Raising a 2-RDM bound without knowing the answer: 6 electrons in 6 orbitals of the cation C=C[NH+]=C

The cation C₃H₆N⁺ (SMILES C=C[NH+]=C, with its heavy atoms numbered from the left). Bond lengths in Å: C1–C2 1.33; N–C4 1.28; C1–H5 1.08. We keep 6 electrons in 6 localized RHF/cc-pVDZ orbitals, and freeze the other 24. Filled in the mean field: 1 = σ(C1–H5), 2 = π(N–C4), 3 = π(C1–C2). Empty: 4 = π*(N–C4), 5 = π*(C1–C2), 6 = σ*(C1–H5).

H = Σ h_pq E_pq + ½ Σ (pq|rs)(E_pq E_rs − δ_qr E_ps), where E_pq = a_p†a_q + b_p†b_q, and a and b annihilate up and down electrons. Our bounds are for this finite model, defined by these rounded integrals, with h_pq = h_qp, (pq|rs) = (qp|rs) = (rs|pq) and all others zero. Repulsion integrals under 4 were replaced by their mean field. All energies are in millihartree.
h11 = −2606, h22 = −2136, h33 = −2227, h44 = −1620, h55 = −2002, h66 = −1683, h16 = −178, h23 = −93, h24 = −208, h25 = 38, h34 = 82, h35 = −83, h45 = 51
(11|11) = 708, (11|22) = 163, (11|33) = 358, (11|44) = 152, (11|55) = 412, (11|66) = 646, (22|22) = 540, (22|33) = 253, (22|44) = 479, (22|55) = 250, (22|66) = 162, (33|33) = 443, (33|44) = 228, (33|55) = 455, (33|66) = 349, (44|44) = 520, (44|55) = 221, (44|66) = 151, (55|55) = 500, (55|66) = 400, (66|66) = 647
(13|13) = 15, (15|15) = 27, (16|16) = 153, (23|23) = 9, (24|24) = 132, (25|25) = 12, (34|34) = 20, (35|35) = 130, (36|36) = 10, (45|45) = 10, (56|56) = 19
(11|16) = 10, (11|24) = 23, (11|25) = −23, (11|34) = −46, (11|35) = 107, (11|45) = −25, (22|16) = 20, (22|24) = 82, (22|25) = 43, (22|34) = 37, (22|35) = −50, (22|45) = 31, (33|16) = 69, (33|23) = 20, (33|24) = 37, (33|25) = −25, (33|34) = −45, (33|35) = −16, (44|16) = 18, (44|23) = −14, (44|24) = −17, (44|25) = 36, (44|34) = 54, (44|35) = −39, (44|45) = 15, (55|16) = 89, (55|23) = 19, (55|24) = 43, (55|25) = −29, (55|34) = −50, (55|35) = 9, (66|16) = −13, (66|24) = 24, (66|25) = −22, (66|34) = −44, (66|35) = 102, (66|45) = −24
(13|14) = −4, (13|15) = 19, (13|36) = 10, (13|56) = 14, (14|15) = −5, (15|36) = 13, (15|56) = 20, (16|24) = 6, (16|25) = −6, (16|34) = −11, (16|35) = 35, (16|45) = −8, (23|24) = 22, (23|25) = −4, (23|34) = −6, (23|35) = −17, (23|45) = 5, (24|25) = 11, (24|34) = −18, (24|35) = −6, (24|45) = 21, (25|34) = 10, (25|45) = 4, (34|35) = −7, (35|45) = −29, (36|56) = 13

We want a good lower bound on the energy E of the lowest singlet, and will compare with a trial state only at the end. The variational 2-RDM (two-electron reduced density matrix) lower bound, or bootstrap, is a semidefinite program. Its unknowns are the one- and two-body moments (expectation values), and it minimizes ⟨H⟩ under conditions that the true state meets. The moments that it finds, the minimizer, need not be those of any state. They can be taken real, and averaged over spin rotations and the changes of orbitals' signs that leave H unchanged. We start with the sum rules ⟨N⟩ = 6, ⟨E_pq N⟩ = 6⟨E_pq⟩ and ⟨S²⟩ = 0, and with ⟨O†O⟩ ≥ 0 for every O that removes two electrons (the P condition), adds two (Q) or moves one (G). At each step we try further conditions, going on to larger ones, up to a limit, if none gains much. We shortlist them by their results, and from that list keep the cheapest that gains at least half as much as the best.

For orbital 1, say, α1 = a1†a1, β1 = b1†b1, α1′ = 1 − α1, n1 = E11, m1 = 2 − n1, S1 is its spin, and z1, s1 and d1 project on zero, single and double occupation. Numbers are computed in floating point unless they are called proved. Proved bounds are rounded outwards. Unproved energies and gains can be off by 1 in their last digit, as we round them so that they add up. Working uses the printed numbers, an expectation value given without working uses the unrounded moments, and a 0 may be a small number rounded.

Step 1. P, Q and G give −9269.954. We show a few of the moments, rounded, in units of 10⁻⁴.
moment | meaning | minimizer
m3 | holes in π(C1–C2) | 879
n5 | electrons in π*(C1–C2) | 798
n4 | electrons in π*(N–C4) | 738
m3n5 | holes in π(C1–C2) times electrons in π*(C1–C2) | 1570
m2n4 | holes in π(N–C4) times electrons in π*(N–C4) | 1272
m3n4 | holes in π(C1–C2) times electrons in π*(N–C4) | 482
S2·S3 | spin correlation of π(N–C4) and π(C1–C2) | −32
S3·S4 | spin correlation of π(C1–C2) and π*(N–C4) | −17
S4·S5 | spin correlation of π*(N–C4) and π*(C1–C2) | −17
E53² | a pair from π(C1–C2) to π*(C1–C2) | −3725
E42² | a pair from π(N–C4) to π*(N–C4) | −3300
E61² | a pair from σ(C1–H5) to σ*(C1–H5) | −1802

Erdahl's T1 condition is ⟨O†O + OO†⟩ ≥ 0 for any sum O of products of three annihilators. The three-body terms cancel. T2 is like T1, but for products of a creator followed by two annihilators. The negative eigenvalues of the whole T1 matrix, over spin orbitals, add up to −1207 in those units, with most weight on products of the orbitals 234 (14%), 156 (12%), 135 (9%) and 235 (9%). Those of T2 add up to −5568, led by 5†24 (5%), 5†35 (4%), 3†16 (4%) and 4†35 (4%).

To find the numbered tests, we scan thousands of simple inequalities at the minimizer, and pick a few that it breaks, favouring short ones with a large estimated gain.

(1) The spin of π*(C1–C2) can couple to σ(C1–H5) only while that holds one electron, and S1·S5 is −¾ in a singlet and ¼ in a triplet. So S1·S5 ≤ ¼ s1.
⟨¼ s1 − S1·S5⟩ = ¼(6) − 7 = −5.5, which is impossible.

(2) This tests the amplitude for moving two electrons from σ(C1–H5) and π*(C1–C2) to π(C1–C2) and σ*(C1–H5) with the T2 operators u = b1†a1a6, v = b1†a3a5 and w = b3†a1a5, writing (u,v) for ⟨u†v + vu†⟩.
(u,u) = ⟨α1β1′α6 + α1′β1α6′⟩ = ⟨α1′ − α1′β1′ − α1′α6 + β1′α6⟩ = 96 − 93 − 94 + 89 = −2, which is already impossible
(v,v) = ⟨β1′α3α5 + β1α3′α5′⟩ = ⟨α3′ − β1′α3′ + β1′α5 − α3′α5⟩ = 439 − 31 + 39 − 392 = 55
(w,w) = ⟨α1β3′α5 + α1′β3α5′⟩ = ⟨α1′ − α1′β3′ − α1′α5 + β3′α5⟩ = 96 − 31 − 34 + 393 = 424
(u,v) = ⟨a1†a6†a5a3⟩ = −1
(u,w) = ⟨−a6†b3†b1a5⟩ = 72
(v,w) = ⟨−a3†b3†b1a1⟩ = −48
For O = 8u − v − w, (O,O) = 64(−2) + 55 + 424 − 16(−1) − 16(72) + 2(−48) = −881, which is impossible.

(3) X = β5 + β6 − α1′ takes integer values, so X(X − 1) ≥ 0.
⟨½X(X − 1)⟩ = ⟨α1′ − α1′β5 − α1′β6 + β5β6⟩ = 96 − 39 − 89 + 18 = −14, which is impossible.

Braces limit O to some orbitals. Three sets in braces give the orbitals for each of O's three factors. Doublet or quartet limits O to that spin. We can ask that a few orbitals have a positive reduced density matrix, with only the electron numbers and spins that the other orbitals can complete. Its higher moments are new unknowns, shared with any other condition on those orbitals.
A condition's cost is its number of Lagrange multipliers: one for an equation or inequality, and r(r + 1)/2 for each spin block with r rows, which makes 2034 for P, Q and G. Its least eigenvalue is that of its matrix at the current minimizer, in the moments' units, with a row for each distinct product of operators. Its gain is the rise in the bound when we add it and solve again. A density matrix has a row for each allowed state. Higher moments are chosen to make the least eigenvalue as large as possible, even where kept conditions share them.
To search for good orbitals for a type of condition, we estimate the gains of many choices, solve with up to three of the most promising, and list the best. Other candidates may just take the orbitals of a numbered test. In all we solve with 15 conditions, and list 9.
condition | cost | least eigenvalue | gain
(2) alone | 1 | – | 0.428
(3) alone | 1 | – | 0.130
(2) with any coefficients | 6 | −14 | 0.473
(1) for every choice of orbitals | 30 | – | 0.081
T1 on {2}{2,3}{2,4,5} | 31 | −40 | 0.371
T1 on {2,3,4} | 37 | −20 | 0.553
quartet T1 on {2,3,4,5,6} | 55 | −19 | 0.245
quartet T2 on {4,5}†{2,4,5}{3,4,5} | 78 | −37 | 0.878
density matrix of {1,5,6} | 105 | −1.1 | 0.738
We keep (2) with any coefficients, and the bound rises to −9269.481.

Step 2. From here on we mostly pick moments that have changed a lot, or that a test below depends on.
moment | meaning | last minimizer | minimizer
n6 | electrons in σ*(C1–H5) | 188 | 179
m1m3 | holes in σ(C1–H5) times holes in π(C1–C2) | 113 | 133
n4n5 | electrons in π*(N–C4) times electrons in π*(C1–C2) | 368 | 386
S1·S2 | spin correlation of σ(C1–H5) and π(N–C4) | −3 | −15
E63² | a pair from π(C1–C2) to σ*(C1–H5) | 241 | −67

The negative eigenvalues of T1 add up to −1142, led by 234 (16%), 156 (13%), 235 (11%) and 135 (8%). Those of T2 add up to −5118, led by 5†24 (6%), 4†35 (5%), 5†35 (4%) and 3†16 (4%).

(4) This tests the amplitude for moving two electrons from π(C1–C2) and π*(N–C4) to π(N–C4) and π*(C1–C2) with the T2 operators u = b5†a3a5, v = b5†a2a4 and w = b4†a2a5.
(u,u) = ⟨α3α5β5′ + α3′α5′β5⟩ = ⟨α5 − α3′α5 + α3′β5 − α5β5⟩ = 399 − 392 + 392 − 373 = 26
(v,v) = ⟨α2α4β5′ + α2′α4′β5⟩ = ⟨α4 − α2′α4 + α2′β5 − α4β5⟩ = 376 − 324 + 65 − 106 = 11
(w,w) = ⟨α2β4′α5 + α2′β4α5′⟩ = ⟨α5 + α2′β4 − α2′α5 − β4α5⟩ = 399 + 315 − 75 − 106 = 533
(u,v) = ⟨a3†a5†a4a2⟩ = −11
(u,w) = ⟨−a2†b5†b4a3⟩ = 149
(v,w) = ⟨−a5†b5†b4a4⟩ = −120
For O = 5u − 4v − 2w, (O,O) = 25(26) + 16(11) + 4(533) − 40(−11) − 20(149) + 16(−120) = −1502, which is impossible.

(5) X = α3′ + α6 + β6 − α1′ − β1′ takes integer values, so X(X − 1) ≥ 0.
⟨½X(X − 1)⟩ = ⟨α1′ + β1′ + α1′β1′ − α1′α3′ − β1′α3′ − α1′α6 − β1′α6 − α1′β6 − β1′β6 + α3′α6 + α3′β6 + α6β6⟩ = 98 + 98 + 84 − 29 − 38 − 89 − 85 − 85 − 89 + 13 + 11 + 80 = −31, which is impossible.

(6) X = m1 − n6, or 2 less the electrons in σ(C1–H5) and σ*(C1–H5), takes integer values, so X² ≥ X.
⟨X⟩ = ⟨m1 − n6⟩ = 196 − 179 = 17
⟨X²⟩ = ⟨m1 + n6 + 2 z1 + 2 d6 − 2 m1n6⟩ = 196 + 179 + 2(84) + 2(80) − 2(349) = 5
⟨½X(X − 1)⟩ = ½(5) − ½(17) = −6, which is impossible.

We solve with 16 conditions, and list 12.
condition | cost | least eigenvalue | gain
(4) alone | 1 | – | 0.286
(4) with any coefficients | 6 | −34 | 0.297
density matrix of {1,6} | 15 | −0.75 | 0.082
(6) for every choice of orbitals | 15 | – | 0.077
T1 on {2,3,4} | 37 | −22 | 0.504
T1 on {2,3}{2,3}{2,4,5} | 58 | −53 | 0.627
(5) for every choice of orbitals | 60 | – | 0.123
quartet T2 on {4,5}†{2,4,5}{3,4,5} | 78 | −42 | 0.679
density matrix of {1,3,6} | 105 | −1.7 | 0.511
quartet T2 on {3,4,5}†{2,4,5}{3,4,5} | 171 | −53 | 0.974
quartet T1 | 210 | −20 | 0.157
density matrices of {1,3,6} and {2,4,5} | 210 | −3.7 | 1.306
We keep quartet T2 on {4,5}†{2,4,5}{3,4,5}, and the bound rises to −9268.802.

Step 3.
moment | meaning | last minimizer | minimizer
m2n5 | holes in π(N–C4) times electrons in π*(C1–C2) | 280 | 149
n4n5 | electrons in π*(N–C4) times electrons in π*(C1–C2) | 386 | 223
S5·S6 | spin correlation of π*(C1–C2) and σ*(C1–H5) | −11 | −19
E32 | an electron from π(N–C4) to π(C1–C2) | 211 | 243
E31E65 | electrons from σ(C1–H5) to π(C1–C2) and from π*(C1–C2) to σ*(C1–H5) | −283 | −321

The negative eigenvalues of T1 add up to −687, led by 156 (11%), 234 (11%), 345 (9%) and 135 (9%). Those of T2 add up to −3247, led by 5†35 (4%), 3†16 (4%), 3†35 (4%) and 5†24 (3%).

(7) W = S5·S6 − S2·S6 vanishes unless σ*(C1–H5) has an unpaired electron. If only orbital 5 has one too, W ≥ −¾, and if only 2 has, W ≥ −¼. If both have, W is 0 in the quartet and ±½√3 in the doublets. So, rounding down, W ≥ −⅞ s6.
⟨⅞ s6 + S5·S6 − S2·S6⟩ = ⅞(23) + (−19) − 14 ≈ −12.9, which is impossible.

(8) This tests the amplitude for moving two electrons from σ(C1–H5) and π*(C1–C2) to π(C1–C2) and σ*(C1–H5) with the T2 operators u = a3†a1a6, v = b3†a1b6, w = b5†a6b6 and x = b1†b3a6.
(u,u) = ⟨α1α3′α6 + α1′α3α6′⟩ = ⟨α1′ − α1′α3′ − α1′α6 + α3′α6⟩ = 102 − 23 − 90 + 15 = 4
(v,v) = ⟨α1β3′β6 + α1′β3β6′⟩ = ⟨α1′ − α1′β3′ − α1′β6 + β3′β6⟩ = 102 − 30 − 87 + 15 = 0
(w,w) = ⟨β5′α6β6 + β5α6′β6′⟩ = ⟨β5 − β5α6 − β5β6 + α6β6⟩ = 402 − 26 − 13 + 79 = 442
(x,x) = ⟨β1′β3α6 + β1β3′α6′⟩ = ⟨β3′ − β1′β3′ + β1′α6 − β3′α6⟩ = 444 − 23 + 87 − 14 = 494
(u,v) = ⟨a3†b6†b3a6⟩ = 1
(u,w) = ⟨−a3†b6†b5a1⟩ = 77
(u,x) = ⟨a3†b3†b1a1⟩ = 51
(v,w) = ⟨−a6†b3†b5a1⟩ = −6
(v,x) = 0
(w,x) = ⟨−b1†b6†b5b3⟩ = 2
For O = 10u − 3v − 2w − x, (O,O) = 100(4) + 9(0) + 4(442) + 494 − 60(1) − 40(77) − 20(51) + 12(−6) + 6(0) + 4(2) = −1562, which is impossible.

We solve with 15 conditions, and list 9.
condition | cost | least eigenvalue | gain
(8) with any coefficients | 10 | −14 | 0.212
density matrix of {2,5,6} | 105 | −1.0 | 0.043
T2 on {1,3,5}†{6}{1,3,6} | 141 | −21 | 0.341
density matrices of {1,3,6} and {2,4,5} | 210 | −1.3 | 0.908
quartet T1 | 210 | −9.3 | 0.084
T1 on {2,3,4,5} | 220 | −31 | 1.034
density matrices of {1,3,6}, {1,5,6} and {2,4,5} | 315 | −1.3 | 0.979
T1 on {4,5}{2,3,4}{2,3,4,6} | 396 | −29 | 0.717
quartet T2 on {2,4,5}†{1,3,4,5}{2,3,4,5} | 465 | −20 | 0.522
We keep the density matrices of {1,3,6} and {2,4,5}, and the bound rises to −9267.894.

Step 4.
moment | meaning | last minimizer | minimizer
n6 | electrons in σ*(C1–H5) | 181 | 173
m2n6 | holes in π(N–C4) times electrons in σ*(C1–H5) | 131 | 166
S1·S6 | spin correlation of σ(C1–H5) and σ*(C1–H5) | −4 | −6
S2·S3 | spin correlation of π(N–C4) and π(C1–C2) | −42 | −34
E43 | an electron from π(C1–C2) to π*(N–C4) | 64 | 8

The negative eigenvalues of T1 add up to −942, led by 345 (15%), 126 (13%), 156 (8%) and 356 (8%). Those of T2 add up to −3617, led by 2†35 (4%), 3†35 (4%), 4†16 (3%) and 6†16 (3%).

(9) This tests the amplitude for moving two electrons from σ(C1–H5) and π*(C1–C2) to π(C1–C2) and σ*(C1–H5) with the T2 operators u = b6†a1a6 and v = b5†a3a6.
(u,u) = ⟨α1α6β6′ + α1′α6′β6⟩ = ⟨α6 − α1′α6 + α1′β6 − α6β6⟩ = 87 − 85 + 81 − 79 = 4
(v,v) = ⟨α3β5′α6 + α3′β5α6′⟩ = ⟨α6 + α3′β5 − α3′α6 − β5α6⟩ = 87 + 384 − 19 − 27 = 425
(u,v) = ⟨−a3†b6†b5a1⟩ = 66
For O = 7u − v, (O,O) = 49(4) + 425 − 14(66) = −303, which is impossible.

(10) The spin of π(N–C4) can couple to σ*(C1–H5) only while that holds one electron. So S2·S6 ≤ ¼ s6.
⟨¼ s6 − S2·S6⟩ = ¼(15) − 10 = −6.25, which is impossible.

We solve with 14 conditions, and list 8.
condition | cost | least eigenvalue | gain
density matrix of {2,6} | 15 | −3.3 | 0.028
(10) for every choice of orbitals | 30 | – | 0.028
quartet T1 | 210 | −25 | 0.177
density matrices of {2,3,4} and {2,3,5} | 210 | −2.3 | 0.528
T1 on {2,3,4,5} | 220 | −39 | 0.835
quartet T2 on {2,4,5,6}†{1,3,4,5}{2,3,4,5} | 820 | −31 | 0.663
density matrix of {1,3,5,6} | 860 | −0.77 | 0.610
T1 on {1,2,3,4,5} | 875 | −40 | 0.961
The last addition has raised the gain of quartet T1 from 0.084 to 0.177. We keep the density matrices of {2,3,4} and {2,3,5}, and the bound rises to −9267.366.

Step 5.
moment | meaning | last minimizer | minimizer
n6 | electrons in σ*(C1–H5) | 173 | 171
m2m3 | holes in π(N–C4) times holes in π(C1–C2) | 212 | 131
m3n4 | holes in π(C1–C2) times electrons in π*(N–C4) | 384 | 270
S5·S6 | spin correlation of π*(C1–C2) and σ*(C1–H5) | −14 | −15
E42E43 | electrons from π(N–C4) to π*(N–C4) and from π(C1–C2) to π*(N–C4) | 744 | 812

The negative eigenvalues of T1 add up to −557, led by 135 (11%), 156 (11%), 234 (8%) and 235 (8%). Those of T2 add up to −2844, led by 6†16 (4%), 4†26 (3%), 6†35 (3%) and 3†16 (3%).

(11) The spin of σ*(C1–H5) can't pair fully with σ(C1–H5) and π*(C1–C2) at once. They have spin j ≤ 1, and its product with a spin ½ is at least −(j + 1)/2. So S6·(S1 + S5) ≥ −s6.
⟨s6 + S1·S6 + S5·S6⟩ = 14 + (−6) + (−15) = −7, which is impossible.

We solve with 11 conditions, and list 6.
condition | cost | least eigenvalue | gain
density matrix of {1,5,6} | 105 | −0.64 | 0.047
quartet T1 | 210 | −10 | 0.031
density matrices of {1,3,5}, {1,4,5}, {1,5,6} and {4,5,6} | 420 | −1.2 | 0.134
T1 on {1,6}{1,3,4,5}{3,4,5,6} | 573 | −26 | 0.563
T1 on {1,3,4,5,6} | 875 | −27 | 0.605
quartet T2 on {1,3,4,5,6}†{1,3,5,6}{2,3,5,6} | 1275 | −18 | 0.532
We keep T1 on {1,6}{1,3,4,5}{3,4,5,6}, and the bound rises to −9266.803.

Step 6.
moment | meaning | last minimizer | minimizer
m1m2 | holes in σ(C1–H5) times holes in π(N–C4) | 183 | 42
m1n4 | holes in σ(C1–H5) times electrons in π*(N–C4) | 174 | 59
m2n6 | holes in π(N–C4) times electrons in σ*(C1–H5) | 176 | 40
E43 | an electron from π(C1–C2) to π*(N–C4) | −26 | −13
E61² | a pair from σ(C1–H5) to σ*(C1–H5) | −1703 | −1707

The negative eigenvalues of T1 add up to −143, led by 235 (14%), 234 (13%), 245 (11%) and 345 (10%). Those of T2 add up to −682, led by 5†35 (6%), 3†35 (4%), 4†35 (4%) and 3†24 (4%).

The stability condition is ⟨[O†, [H, O]]⟩ ≥ 0 for every combination O of the E_pq, which keeps N and S and so can't lower the energy.
We solve with 13 conditions, and list 9.
condition | cost | least eigenvalue | gain
quartet T1 | 210 | −4.1 | 0.006
density matrices of {1,2,3}, {1,2,4}, {1,5,6} and {3,4,5} | 420 | −0.23 | 0.025
stability condition | 666 | – | 0.000
T1 on {1,2,3,4,5} | 875 | −9.5 | 0.276
T1 on {1,3,4,5,6} | 875 | −4.7 | 0.042
quartet T2 on {2,3,4,5,6}†{1,3,4,5}{2,3,4,5} | 1275 | −7.8 | 0.228
density matrices of {1,3,5,6} and {2,3,4,5} | 1720 | −0.32 | 0.462
T2 on {2,3,4,5} | 2380 | −11 | 0.243
all of T1 | 2695 | −12 | 0.348
The last addition has cut the gain of T1 on {1,3,4,5,6} from 0.605 to 0.042. We keep T1 on {1,2,3,4,5}, and the bound rises to −9266.527.

We stop here, at our limit of six steps.

How much is still missing? The bound has risen by 3.427, while the sum of T2's negative eigenvalues, in units of 10⁻⁴, has gone from −5568 to −382. But that sum can't see what T2 itself misses, so a small one doesn't mean a small gap. To know, we need an upper bound.
A configuration lists the number of electrons in each orbital. The upper bound comes from a trial state, here the lowest singlet eigenvector, at −9266.127. Its main configurations, with their weights rounded down, are 222000 91.8%, 220020 3.3%, 202200 2.5%, 022002 0.67%, 211200 0.37%, 211110 0.28%. So the gap was 3.827 and is now 0.400, with 90% of it closed.

T2′ extends T2 by letting each of its two squares add its own single annihilators, on any of the same orbitals, to O.
These six additions cost 1952. Leaving out each addition in turn would lose 0.000, 0.000, 0.048, 0.017, 0.379 and 0.276. So quartet T2 on {4,5}†{2,4,5}{3,4,5}, for one, could now be dropped. For comparison, P, Q and G would leave 0.357 with all of T1 at a cost of 2695, or 0.027 with all of T2′ at a cost of 30201.

For the conditions that we kept, the Lagrange multipliers write H as a constant plus terms with nonnegative expectation values (a sum-of-squares certificate, too long to print). Rounding them and the trial state, checking in exact arithmetic and rounding the result outwards proves −9266.528 ≤ E ≤ −9266.126.
Evaluating the certificate in the trial state shows where the remaining gap is, rounded so as to add up: 0.019 in P, 0.012 in Q, 0.222 in G, 0.008 in the density matrices of {1,3,6} and {2,4,5}, 0.005 in the density matrices of {2,3,4} and {2,3,5}, 0.058 in T1 on {1,6}{1,3,4,5}{3,4,5,6} and 0.076 in T1 on {1,2,3,4,5}. The other conditions have under 0.001 each.